Raising a lower bound with T1 and T2 operators, a few at a time: 6 electrons in 5 orbitals of diaziridine with its C–H5 bond stretched to 2.40 Å

Diaziridine (CH₄N₂, SMILES C1NN1, with its heavy atoms numbered from the left), with its C–H5 bond stretched from 1.09 to 2.40 Å. Bond lengths in Å: C–N2 1.43. We keep 6 electrons in 5 atom-centred combinations of RHF/def2-SVP orbitals, and freeze the other 18. They are 1 = sp(C→N2), 2 = sp(N2→C), 3 = sp(N2), 4 = sp(C→H5), 5 = s(H5).

Let a_p and b_p remove an up and a down electron from orbital p, and E_pq = a_p†a_q + b_p†b_q. Then H = Σ h_pq E_pq + ½ Σ (pq|rs) (E_pq E_rs − δ_qr E_ps) is defined by these rounded integrals, with h_pq = h_qp and (pq|rs) = (qp|rs) = (rs|pq). Any others are set to zero. That can drop small repulsion integrals, apart from their mean field, which we add to h. With that and the rounding, this H is only a model of the active space. Energies are in millihartree.
h11 = −2397, h22 = −2888, h33 = −2722, h44 = −2110, h55 = −1422, h12 = −438, h13 = −38, h14 = −83, h15 = 1, h23 = −177, h24 = 65, h25 = 12, h34 = 75, h35 = 12, h45 = −24
(11|11) = 779, (11|22) = 503, (11|33) = 364, (11|44) = 568, (11|55) = 221, (22|22) = 900, (22|33) = 655, (22|44) = 350, (22|55) = 175, (33|33) = 769, (33|44) = 277, (33|55) = 152, (44|44) = 619, (44|55) = 268, (55|55) = 589
(12|12) = 16, (13|13) = 8, (14|14) = 51, (23|23) = 63, (24|24) = 3, (34|34) = 2, (45|45) = 7
(11|12) = 25, (11|13) = −35, (11|14) = 16, (11|23) = 31, (11|24) = −2, (11|25) = −2, (11|34) = −3, (11|45) = −26, (22|12) = 9, (22|13) = 3, (22|14) = 3, (22|15) = 3, (22|23) = 49, (22|24) = −24, (22|25) = −6, (22|34) = −9, (22|35) = −5, (22|45) = −14, (33|12) = −14, (33|13) = 23, (33|14) = −6, (33|15) = 4, (33|23) = 20, (33|24) = −17, (33|25) = −5, (33|34) = −3, (33|35) = −5, (33|45) = −10, (44|13) = −28, (44|14) = 20, (44|15) = −3, (44|23) = 17, (44|24) = 8, (44|34) = 7, (44|45) = −16, (55|13) = −8, (55|14) = 10, (55|15) = −4, (55|23) = 3, (55|24) = 3, (55|25) = 3, (55|34) = 4, (55|35) = −5, (55|45) = −9
(12|13) = −2, (12|14) = 3, (12|23) = 8, (12|24) = −2, (12|34) = −3, (13|14) = −5, (13|23) = −5, (14|15) = −5, (14|23) = −6, (14|24) = −2, (14|34) = −4, (23|24) = −4, (23|34) = −3

E₀ is the lowest energy of this finite-basis H for 6 electrons with total spin 0. ⟨H⟩ is linear in the moments γ_pq = ⟨E_pq⟩ and Γ(pq|rs) = ⟨E_pq E_rs⟩ − δ_qr γ_ps, the spin-free one- and two-electron reduced density matrices (RDMs). As H is real, we can take the state to be real, with γ_pq = γ_qp and Γ(pq|rs) = Γ(rs|pq) = Γ(qp|sr). Minimizing ⟨H⟩ over all values of the moments that meet a chosen set of necessary conditions is a semidefinite program, and gives a lower bound (the variational 2-RDM method, or bootstrap).

Our operators are the excitations E_pq, the triplet excitations M_pq = √6 b_p†a_q, the singlet pairs S_pq = b_q a_p + b_p a_q, the triplet pairs T_pq = √6 a_q a_p, the hole pairs S† and T†, and c_p = √2 a_p and c†. The square roots only clear fractions. Averaging a state over all directions of its spin leaves γ and Γ unchanged, so we always do so, for trial states too. Then γ and Γ determine the averages of our operators' products, through ⟨a_p†a_q⟩ = γ_pq/2, ⟨a_p†b_r†b_s a_q⟩ = [2Γ(pq|rs) + Γ(ps|rq)]/6 and ⟨a_p†a_r†a_s a_q⟩ = [Γ(pq|rs) − Γ(ps|rq)]/6, and the same with a and b exchanged.

The N-representability conditions that we impose are:
- Sum rules, two for the number of electrons and one for the total spin: Σ γ_pp = 6, Σ_r Γ(pq|rr) = 5γ_pq and Σ_r Γ(pr|rq) = −γ_pq.
- The square O†O has ⟨O†O⟩ ≥ 0 for every real combination O of the operators in a chosen basis, so that their moment matrix ⟨A†B⟩ is positive semidefinite. It has a block for each type of operator, and the constant 1 counts as type E. Complete blocks give the P (S, T), Q (S†, T†) and G (E, M) conditions.

For a cubic operator O, the three-body terms cancel in the anticommutator {O†, O} = O†O + OO†, which we take as its square. So ⟨{O†, O}⟩ ≥ 0 is one more condition on the same moments (Erdahl). Cubic operators in the basis get blocks of their own, with entries ⟨{A†, B}⟩. The blocks Ec and Ma hold the products E_pq c_r (spin 1/2) and M_pq a_r (spin 3/2), and if complete they give the T2 condition. Sc and Ta hold S_pq c_r (spin 1/2) and T_pq a_r (spin 3/2), and give T1. Not all are independent, as S_pq c_r + S_qr c_p + S_rp c_q = 0. As in the T2′ condition, block Ec can also take linear operators L′ and L″, through ⟨(O + L′)†(O + L′) + (O + L″)(O + L″)†⟩ ≥ 0. We still write this as ⟨{O†, O}⟩, counting L′ and L″ among O's terms and marking them, as in c1′ and c1″.

This H is small enough to diagonalize, so we do that first. To make a trial state, we take the main kets of the exact lowest state, and optimize and round their amplitudes. This trial state, which we don't normalize, gives an upper bound. In its kets, pq creates the singlet pair a_p†b_q† + a_q†b_p†, and pp creates a_p†b_p†.
ψ = 500|12 33 45⟩ + 472|22 33 45⟩ + 350|11 33 45⟩ + 257|12 33 55⟩ + 215|22 33 55⟩ + 209|11 33 55⟩ + 201|22 33 44⟩ + 194|12 33 44⟩ + 128|11 33 44⟩ + 111|22 35 44⟩ + 86|12 35 44⟩ − 62|22 34 55⟩ − 58|11 25 33⟩ + 55|15 22 33⟩ − 53|12 34 55⟩ − 48|25 33 44⟩ + 44|11 35 44⟩ + 33|24 33 55⟩ − 29|11 34 55⟩ − 23|11 23 45⟩ − 23|15 33 44⟩ + 19|14 33 55⟩ − 18|11 22 45⟩ + 16|14 25 33⟩ − 15|11 24 33⟩ − 13|11 22 55⟩ + 13|14 22 33⟩ − 12|11 23 44⟩ − 11|13 22 55⟩ − 11|15 22 34⟩ + 9|13 22 44⟩ + 9|15 22 44⟩ − 8|11 24 35⟩ + 8|22 44 55⟩ − 8|33 44 55⟩ − 7|11 25 44⟩ − 6|11 22 44⟩ − 5|11 22 35⟩ − 5|14 23 55⟩ + 5|15 23 44⟩ + 4|12 44 55⟩ − 4|14 22 55⟩ + 3|11 24 55⟩
Its energy is U ≈ −9438.510, and its correlation energy, counted from the determinant of its most occupied natural orbitals, is 82. The orbitals hold 0.88, 1.12, 1.96, 0.98 and 1.05 electrons, each rounded separately. By the gap we mean U minus the lower bound, and by a gain or loss a rise or fall of the lower bound. We also use E₀ to judge our progress and decide when to stop.

We start with every linear and quadratic operator in the basis. The bound is then −9440.079.

At each step we look for single operators or small groups that would rule out the current minimizer, and shortlist them, mainly by cheap estimates that use ψ. We try each candidate by solving again, and keep the one that raises the bound most per operator. Those that we show or work through are picked afterwards: the winner, and a sample that favours large gains and violations. Choices are made before rounding, and ties or very near ties are broken arbitrarily. Gains, losses and computed bounds follow from the rounded gaps, so a very small gain or loss shows as zero. Moments, matrix entries, weights and other diagnostics are each rounded from unrounded values, so they can disagree in the last digits, or show as zero when small. Numbers are computed in floating point unless they are called proved. Proved bounds are rounded outwards, and the windows between them come from the printed numbers, as do percentages. By the minimizer we mean the optimal moments, taken near their analytic centre if they aren't unique.

Step 1. The gap is 1.569. We try 15 candidates, and show 5.
The off-diagonal moments that lower the minimizer's energy most, relative to ψ, are Γ(14|41) = −0.465 (−0.441 in ψ; coefficient 51 in ⟨H⟩, counting every term with this moment), γ23 = −0.0075 (−0.0097 in ψ; coefficient −354 in ⟨H⟩), Γ(14|14) = −0.003 (0.003 in ψ; coefficient 51 in ⟨H⟩) and Γ(23|23) = −0.019 (−0.016 in ψ; coefficient 63 in ⟨H⟩).
Gains from some candidates: M11a5, M21a2 and M22a5 → 0.028; M11a5, M22a5, M44a5, M52a4 and M54a5 → 0.094; S13c5, S14c5, S15c2, S15c4 and S35c1 → 0.028; S14c2, S14c5, S24c1, S25c4 and S45c2 → 0.138; S14c2, S24c1 and S45c2 → 0.068.
A larger group can help where its members can't. So when progress is slow, we may also add many of a block's operators at once, and repeatedly drop those that the certificate needs least. Of the groups along the way that are small enough for one step (never over 14) and keep over 15% of the gain that the pruning starts with, we take the one that gains most per operator. Blocks that are hardly violated or lack fewer than four operators are left out. A dash means that the operators added gain too little to be worth pruning, or that pruning left no such group. In block Ec the pruning starts from only 64 of the missing operators.
block | lowest eigenvalue if complete | missing operators | gain from all | group left by pruning | its gain | per operator
Ec | −0.020 | 135 | 1.525 | E11c2, E11c5, E15c1, E22c5, E25c2, E25c4, E41c2, E42c1, E45c2, E51c2, E51c5, E52c1, E55c2, c2″ | 0.247 | 0.018
Ma | −0.015 | 50 | 1.358 | M12a3, M12a4, M21a2, M32a4, M42a5, M51a5, M52a5 | 0.381 | 0.054
Sc | −0.017 | 50 | 1.273 | S11c2, S11c4, S14c2, S24c1, S33c1, S34c1, S44c1, S44c2, S44c3, S44c5, S45c1, S55c1, S55c2, S55c4 | 0.491 | 0.035
We keep M12a3, M12a4, M21a2, M32a4, M42a5, M51a5 and M52a5.

In tables, O combines the new operators, and perhaps some already in the basis, so that its square has a negative average at the minimizer.

Step 2. The gap is 1.188. We try 45 candidates, and show 3.
The minimizer has Γ(11|15) = 0.010 (0.014 in ψ; coefficient 0 in ⟨H⟩) and Γ(15|22) = 0.031 (0.037 in ψ; coefficient 6 in ⟨H⟩). For A = M51a2, B = M11a2, C = M52a5 and D = M42a5,
⟨{A†, A}⟩ = 3γ55 + Γ(11|22) − 2Γ(11|55) − Γ(12|21) − Γ(15|51) − 2Γ(22|55) − Γ(25|52) = 0.0065
⟨{A†, B}⟩ = 3γ15 − 3Γ(11|15) − Γ(12|25) − 2Γ(15|22) = 0.0031, ⟨{B†, B}⟩ = 3γ11 − 3Γ(11|11) − Γ(11|22) − 2Γ(12|21) = 0.0144
⟨{A†, C}⟩ = Γ(12|25) − Γ(15|22) + 3Γ(15|55) = −0.113, ⟨{B†, C}⟩ = Γ(11|55) + 2Γ(15|51) = 0.073, ⟨{C†, C}⟩ = 3γ55 − Γ(22|55) − 2Γ(25|52) − 3Γ(55|55) = 2.51
⟨{A†, D}⟩ = 3Γ(15|45) = −0.009, ⟨{B†, D}⟩ = Γ(11|45) + 2Γ(14|51) = 0.000, ⟨{C†, D}⟩ = 3γ45 − 2Γ(22|45) − Γ(24|52) − 3Γ(45|55) = −0.28, ⟨{D†, D}⟩ = 3γ44 − 2Γ(22|44) + Γ(22|55) − Γ(24|42) − Γ(25|52) − 2Γ(44|55) − Γ(45|54) = 0.52
So O = A − 0.5B + 0.06C + 0.05D has ⟨{O†, O}⟩ = −0.0032, against 0.0042 in ψ.
Adding M11a2 and M51a2 gains 0.060, and separately they gain 0.008 and 0.004.
Other candidates:
add | O | ⟨{O†, O}⟩ | in ψ | gain
M41a5 | (no short one found with round coefficients and a sizeable violation) | – | – | 0.058
M52a3, M52a4 | M21a2 + 0.6 M52a4 − 0.3 M51a5 − 0.13 M12a4 + 0.13 M52a3 − 0.06 M12a3 | −0.0046 | 0.0037 | 0.069
We keep M41a5, which takes two electrons from sp(C→N2) and s(H5) and puts one into sp(C→H5).

The dual solution is a certificate: it writes ⟨H⟩ as the bound plus nonnegative terms, such as weighted squares. A term's slack is its value in ψ, so the slacks add up to the gap and show where the bound, or ψ, falls short. In a tight certificate, an operator's square can therefore have a large weight only if the operator nearly annihilates ψ. A certificate's split into squares isn't unique, so squares that we quote in different places can come from different splits.

Step 3. The gap is 1.130. We try 38 candidates, and show 5.
Slack in each block or other part of the certificate, leaving out any that rounds to zero: E 0.58, M 0.15, S 0.04, S† 0.23, T† 0.07, Ma 0.06.
Terms with most slack, taking at most one from each block: the square of E55 − 0.75 E22 + 0.42 E44 − 0.65 + … with weight 179 has 0.26; the square of S14† + 0.87 S25† + 0.73 S44† + 0.72 S11† + … with weight 14 has 0.11; the square of M11 + 0.92 M35 − 0.72 M32 + 0.66 M45 + … with weight 7.5 has 0.06.
Gains from some candidates: M21a5, M22a4 and M51a2 → 0.064; M41a2, M52a3 and M52a4 → 0.087; M42a4 → 0.013; M51a2 → 0.002; M52a3 and M52a4 → 0.071.
We again add many operators at once and prune them. In block Ec the pruning starts from only 64 of the missing operators.
block | lowest eigenvalue if complete | missing operators | gain from all | group left by pruning | its gain | per operator
Ec | −0.014 | 135 | 1.086 | – | – | –
Ma | −0.013 | 42 | 0.919 | M12a5, M14a5, M21a5, M24a5, M41a2, M51a2, M51a3, M52a4, M53a4, M54a5 | 0.328 | 0.033
Sc | −0.016 | 50 | 0.836 | S11c4, S14c2, S22c1, S24c1, S33c2, S33c4, S34c1, S44c1, S44c2, S44c5, S45c1, S55c1, S55c2, S55c4 | 0.179 | 0.013
We keep M52a3 and M52a4.

Step 4. The gap is 1.059. We try 32 candidates, and show 4.
The minimizer has Γ(11|55) = 0.945 (0.940 in ψ) and Γ(11|15) = 0.0118 (0.0144 in ψ; coefficient 0 in ⟨H⟩). For A = M51a2, B = M11a2, C = M52a5 and D = M42a5,
⟨{A†, A}⟩ = 3γ55 + Γ(11|22) − 2Γ(11|55) − Γ(12|21) − Γ(15|51) − 2Γ(22|55) − Γ(25|52) = 0.0060
⟨{A†, B}⟩ = 3γ15 − 3Γ(11|15) − Γ(12|25) − 2Γ(15|22) = 0.0031, ⟨{B†, B}⟩ = 3γ11 − 3Γ(11|11) − Γ(11|22) − 2Γ(12|21) = 0.014
⟨{A†, C}⟩ = Γ(12|25) − Γ(15|22) + 3Γ(15|55) = −0.110, ⟨{B†, C}⟩ = Γ(11|55) + 2Γ(15|51) = 0.064, ⟨{C†, C}⟩ = 3γ55 − Γ(22|55) − 2Γ(25|52) − 3Γ(55|55) = 2.50
⟨{A†, D}⟩ = 3Γ(15|45) = −0.005, ⟨{B†, D}⟩ = Γ(11|45) + 2Γ(14|51) = 0.001, ⟨{C†, D}⟩ = 3γ45 − 2Γ(22|45) − Γ(24|52) − 3Γ(45|55) = −0.28, ⟨{D†, D}⟩ = 3γ44 − 2Γ(22|44) + Γ(22|55) − Γ(24|42) − Γ(25|52) − 2Γ(44|55) − Γ(45|54) = 0.52
So O = A − 0.4B + 0.06C + 0.04D has ⟨{O†, O}⟩ = −0.0025, against 0.0033 in ψ.
Adding M11a2 and M51a2 gains 0.058, and separately they gain 0.002 and 0.008.
Other candidates:
add | O | ⟨{O†, O}⟩ | in ψ | gain
M11a5, M23a5, M24a5 | M24a5 − 0.4 M52a4 + 0.21 M51a5 + 0.15 M23a5 + 0.1 M11a5 − 0.07 M52a3 | −0.0026 | 0.0049 | 0.103
M41a2 | M41a2 − M52a4 + 0.3 M51a5 − 0.2 M42a5 − 0.2 M52a3 − 0.07 M52a5 | −0.0052 | 0.0056 | 0.016
M51a2 | M51a2 + 0.1 M52a4 − 0.07 M51a5 + 0.05 M52a5 + 0.04 M52a3 + 0.02 M32a4 | −0.00035 | 0.0022 | 0.008
We keep M11a5, M23a5 and M24a5.

Step 5. The gap is 0.956. We try 44 candidates, and show 6.
The minimizer has Γ(11|55) = 0.945 (0.940 in ψ) and Γ(15|51) = −0.437 (−0.443 in ψ; coefficient 0 in ⟨H⟩). For A = M51a2, B = M52a5, C = M52a4 and D = M32a4,
⟨{A†, A}⟩ = 3γ55 + Γ(11|22) − 2Γ(11|55) − Γ(12|21) − Γ(15|51) − 2Γ(22|55) − Γ(25|52) = 0.00555
⟨{A†, B}⟩ = Γ(12|25) − Γ(15|22) + 3Γ(15|55) = −0.1092, ⟨{B†, B}⟩ = 3γ55 − Γ(22|55) − 2Γ(25|52) − 3Γ(55|55) = 2.50
⟨{A†, C}⟩ = Γ(12|24) − Γ(14|22) + 2Γ(14|55) + Γ(15|54) = 0.0261, ⟨{B†, C}⟩ = Γ(22|45) − Γ(24|52) − 3Γ(45|55) = −0.044, ⟨{C†, C}⟩ = 3γ55 + Γ(22|44) − 2Γ(22|55) − Γ(24|42) − Γ(25|52) − 2Γ(44|55) − Γ(45|54) = 0.61
⟨{A†, D}⟩ = 2Γ(14|35) + Γ(15|34) = −0.0042, ⟨{B†, D}⟩ = −Γ(34|55) − 2Γ(35|54) = −0.43, ⟨{C†, D}⟩ = 3γ35 − 2Γ(22|35) − Γ(23|52) − Γ(34|45) − 2Γ(35|44) = −0.02, ⟨{D†, D}⟩ = 3γ33 − 2Γ(22|33) + Γ(22|44) − Γ(23|32) − Γ(24|42) − 2Γ(33|44) − Γ(34|43) = 1.39
So O = A + 0.05B − 0.04C + 0.02D has ⟨{O†, O}⟩ = −0.00050, against 0.0025 in ψ.
Adding M51a2 gains 0.017.
Other candidates:
add | O | ⟨{O†, O}⟩ | in ψ | gain
M12a5, M32a5, M51a4, M54a5 | (no short one found with round coefficients and a sizeable violation) | – | – | 0.127
M22a5 | M11a5 + 0.9 M22a5 + 0.9 M24a5 + 0.13 M23a5 + 0.08 M42a5 − 0.03 M32a4 | −0.0022 | 0.0035 | 0.031
M22a5, M33a4, M44a5 | M44a5 − 0.8 M11a5 − 0.76 M22a5 + 0.6 M33a4 + 0.07 M51a5 − 0.06 M41a5 | −0.0050 | 0.0044 | 0.061
M41a2 | M41a2 − 0.9 M52a4 + 0.27 M51a5 − 0.2 M42a5 − 0.17 M52a3 − 0.07 M52a5 | −0.0031 | 0.0055 | 0.010
S14c2, S14c5, S24c1, S24c5 | S14c2 − 0.9 S24c1 + 0.13 S24c5 − 0.06 S14c5 | −0.0027 | 0.0054 | 0.008
We keep M12a5, M32a5, M51a4 and M54a5.

Step 6. The gap is 0.829. We try 39 candidates, and show 9.
Slack by part: E 0.39, M 0.09, S 0.03, S† 0.13, T† 0.09, Ma 0.10.
Terms with most slack: the square of E55 − 0.89 E22 + 0.37 E21 + 0.28 E44 + … with weight 136 has 0.18; the square of S14† + 0.92 S24† + 0.85 S25† + 0.77 S11† + … with weight 11 has 0.08; the square of T45† + 0.76 T12† + 0.15 T15† + 0.09 T13† + … with weight 48 has 0.07.
(a) The minimizer has Γ(15|51) = −0.437 (−0.443 in ψ; coefficient 0 in ⟨H⟩) and Γ(11|55) = 0.944 (0.940 in ψ). For A = M11a5, B = M22a5, C = M41a5 and D = M51a5,
⟨{A†, A}⟩ = 3γ11 − 3Γ(11|11) − Γ(11|55) − 2Γ(15|51) = 1.6667
⟨{A†, B}⟩ = −Γ(11|22) − 2Γ(12|21) = −1.72324, ⟨{B†, B}⟩ = 3γ22 − 3Γ(22|22) − Γ(22|55) − 2Γ(25|52) = 1.7853
⟨{A†, C}⟩ = 3γ14 − 3Γ(11|14) − 2Γ(14|55) − Γ(15|54) = −0.023, ⟨{B†, C}⟩ = −2Γ(12|24) − Γ(14|22) = −0.002, ⟨{C†, C}⟩ = 3γ44 − 2Γ(11|44) + Γ(11|55) − Γ(14|41) − Γ(15|51) − 2Γ(44|55) − Γ(45|54) = 0.62
⟨{A†, D}⟩ = 3γ15 − 3Γ(11|15) − 3Γ(15|55) = −0.031, ⟨{B†, D}⟩ = −2Γ(12|25) − Γ(15|22) = 0.140, ⟨{C†, D}⟩ = 3γ45 − 2Γ(11|45) − Γ(14|51) − 3Γ(45|55) = −0.05, ⟨{D†, D}⟩ = 3γ55 − Γ(11|55) − 2Γ(15|51) − 3Γ(55|55) = 2.39
So O = A + 0.97B + 0.04C − 0.04D has ⟨{O†, O}⟩ = −0.0020, against 0.0029 in ψ.
Adding M22a5 gains 0.056.
(b) The minimizer has Γ(11|55) = 0.944 (0.940 in ψ) and Γ(15|51) = −0.437 (−0.443 in ψ; coefficient 0 in ⟨H⟩). For A = M51a2, B = M52a4 and C = M52a5,
⟨{A†, A}⟩ = 3γ55 + Γ(11|22) − 2Γ(11|55) − Γ(12|21) − Γ(15|51) − 2Γ(22|55) − Γ(25|52) = 0.0048
⟨{A†, B}⟩ = Γ(12|24) − Γ(14|22) + 2Γ(14|55) + Γ(15|54) = 0.024, ⟨{B†, B}⟩ = 3γ55 + Γ(22|44) − 2Γ(22|55) − Γ(24|42) − Γ(25|52) − 2Γ(44|55) − Γ(45|54) = 0.60
⟨{A†, C}⟩ = Γ(12|25) − Γ(15|22) + 3Γ(15|55) = −0.110, ⟨{B†, C}⟩ = Γ(22|45) − Γ(24|52) − 3Γ(45|55) = −0.05, ⟨{C†, C}⟩ = 3γ55 − Γ(22|55) − 2Γ(25|52) − 3Γ(55|55) = 2.50
So O = A − 0.04B + 0.04C has ⟨{O†, O}⟩ = −0.00080, against 0.0024 in ψ.
Adding M51a2 gains 0.050.
Gains from other candidates: M11a3 → 0.009; M22a4 → 0.011; M22a5 and M44a5 → 0.084; M31a3 → 0.009; M33a5 and M44a5 → 0.084; M41a3 → 0.004; M53a5 → 0.012.
We keep M22a5, which takes two electrons from sp(N2→C) and s(H5) and puts one into sp(N2→C). To see why M11a5 and M22a5 go together, note that M11a5|12 33 45⟩ = −M22a5|12 33 45⟩ and M11a5|14 25 33⟩ = M22a5|12 33 45⟩. In ψ, |12 33 45⟩ and |14 25 33⟩ have amplitudes 500 and 16, so they cancel in M11a5 + 0.97 M22a5. Its square averages to 0.008 in ψ, against 1.7 for M11a5 alone. The new certificate has M22a5 in the square of M11a5 + 0.9 M22a5 + 0.57 M24a5 + 0.41 M21a2 + …, with weight 21.

Step 7. The gap is 0.773. We try 38 candidates, and show 3.
add | O | ⟨{O†, O}⟩ | in ψ | gain
M14a5 | M14a5 + 0.28 M41a5 − 0.24 M23a5 + 0.135 M52a5 − 0.09 M12a5 − 0.07 M32a5 | −0.00046 | 0.0019 | 0.016
M44a5 | M11a5 + 0.92 M22a5 − 0.8 M44a5 − 0.4 M21a2 − 0.4 M54a5 − 0.08 M51a5 | −0.0014 | 0.0039 | 0.028
M51a2 | M51a2 + 0.05 M52a5 + 0.03 M32a4 + 0.02 M52a3 − 0.016 M51a5 + 0.014 M32a5 | −0.00021 | 0.0021 | 0.036
We keep M51a2, which takes two electrons from sp(C→N2) and sp(N2→C) and puts one into s(H5).

Step 8. The gap is 0.737. We try 37 candidates, and show 2.
add | O | ⟨{O†, O}⟩ | in ψ | gain
M14a5 | M14a5 + 0.29 M41a5 − 0.24 M23a5 + 0.14 M52a5 − 0.09 M12a5 − 0.07 M32a5 | −0.00051 | 0.0020 | 0.014
M33a5 | (no short one found with round coefficients and a sizeable violation) | – | – | 0.045
We keep M33a5, which takes two electrons from sp(N2) and s(H5) and puts one into sp(N2). The new certificate has M33a5 in the square of M22a5 + M11a5 + 0.93 M33a5 − 0.87 M51a2 + …, with weight 21.

Step 9. The gap is 0.692. We try 35 candidates, and show 2.
add | O | ⟨{O†, O}⟩ | in ψ | gain
M14a5 | M14a5 + 0.3 M41a5 − 0.24 M23a5 + 0.14 M52a5 − 0.09 M12a5 − 0.07 M32a5 | −0.00052 | 0.0020 | 0.016
M41a3, M42a4 | (no short one found with round coefficients and a sizeable violation) | – | – | 0.084
We keep M41a3 and M42a4. Note that M42a4|12 33 45⟩ = −M52a5|12 33 45⟩ and M42a4|14 25 33⟩ = M52a5|12 33 45⟩. In ψ, |12 33 45⟩ and |14 25 33⟩ have amplitudes 500 and 16, so they cancel in M42a4 + 0.97 M52a5. Its square averages to 0.11 in ψ, against 2.3 for M42a4 alone. The new certificate has M42a4 in the square of M24a5 + 0.91 M11a5 + 0.81 M21a2 − 0.55 M42a4 − 0.47 M52a5 + …, with weight 18.

Step 10. The gap is 0.608. We try 33 candidates, and show 5.
Terms with most slack: the square of E11 − 0.99 E22 + 0.95 E21 − 1.15 + … with weight 124 has 0.12; the square of S12† + 0.87 S11† + 0.66 S14† + 0.57 S24† + … with weight 29 has 0.08; the square of M21a2 + 0.73 M51a2 + 0.54 M41a5 + 0.38 M51a4 + … with weight 30 has 0.06.
Gains from some candidates: M13a4 → 0.004; M21a5 → 0.014; M31a2 → 0.021; M41a2 → 0.013; M53a4 → 0.006.
We again add many operators at once and prune them. In block Ec the pruning starts from only 64 of the missing operators.
block | lowest eigenvalue if complete | missing operators | gain from all | group left by pruning | its gain | per operator
Ec | −0.0032 | 135 | 0.564 | – | – | –
Ma | −0.0033 | 28 | 0.397 | M14a5, M21a4, M21a5, M22a4, M31a2, M31a5, M34a5, M53a4, M53a5 | 0.202 | 0.022
Sc | −0.0037 | 50 | 0.321 | – | – | –
We keep M14a5, M21a4, M21a5, M22a4, M31a2, M31a5, M34a5, M53a4 and M53a5.

With 31 operators added, the bound is −9438.916 and the gap is 0.406. We stop here to keep the program small.

Gains from completing one block: Ec → 0.362; Ma → 0.195; Sc → 0.157; Ta → 0.000.
Completing every cubic block would leave a gap of 0.043.

To see which of the first 9 choices still matter, we take each out of the final basis in turn:
operators | gain when added | loss if removed now
M12a3, M12a4, M21a2, M32a4, M42a5, M51a5, M52a5 | 0.381 | 0.497
M41a5 | 0.058 | 0.064
M52a3, M52a4 | 0.071 | 0.127
M11a5, M23a5, M24a5 | 0.103 | 0.185
M12a5, M32a5, M51a4, M54a5 | 0.127 | 0.184
M22a5 | 0.056 | 0.094
M51a2 | 0.036 | 0.051
M33a5 | 0.045 | 0.041
M41a3, M42a4 | 0.084 | 0.034

The sum-of-squares certificate for the conditions that we chose, rounded to rational numbers and verified in exact arithmetic, proves E₀ ≥ −9438.916. These are some of its main squares:
weight | operator | slack
71 | M21a2 − 0.3 M24a5 − 0.3 M14a5 − 0.26 M42a5 + … | 0.021
64 | M24a5 + 0.44 M11a5 + 0.35 M22a5 − 0.22 M31a2 + … | 0.021
47 | M51a2 + 0.27 M11a5 + 0.27 M52a5 + 0.26 M22a5 + … | 0.050
23 | M34a5 − 0.87 M33a5 + 0.76 M31a2 − 0.73 M11a5 + … | 0.018
19 | M52a4 + 0.69 M42a5 − 0.48 M14a5 − 0.47 M41a5 + … | 0.018
8.4 | M31a2 + 0.91 M11a5 + 0.86 M22a5 − 0.52 M41a5 + … | 0.017

With the trial state, we have proved −9438.916 ≤ E₀ ≤ −9438.510, a window of 0.406, or 0.50% of ψ's correlation energy. Our earlier diagonalization gave E₀ ≈ −9438.546, so the lower bound is off by 0.370 and the upper by 0.036.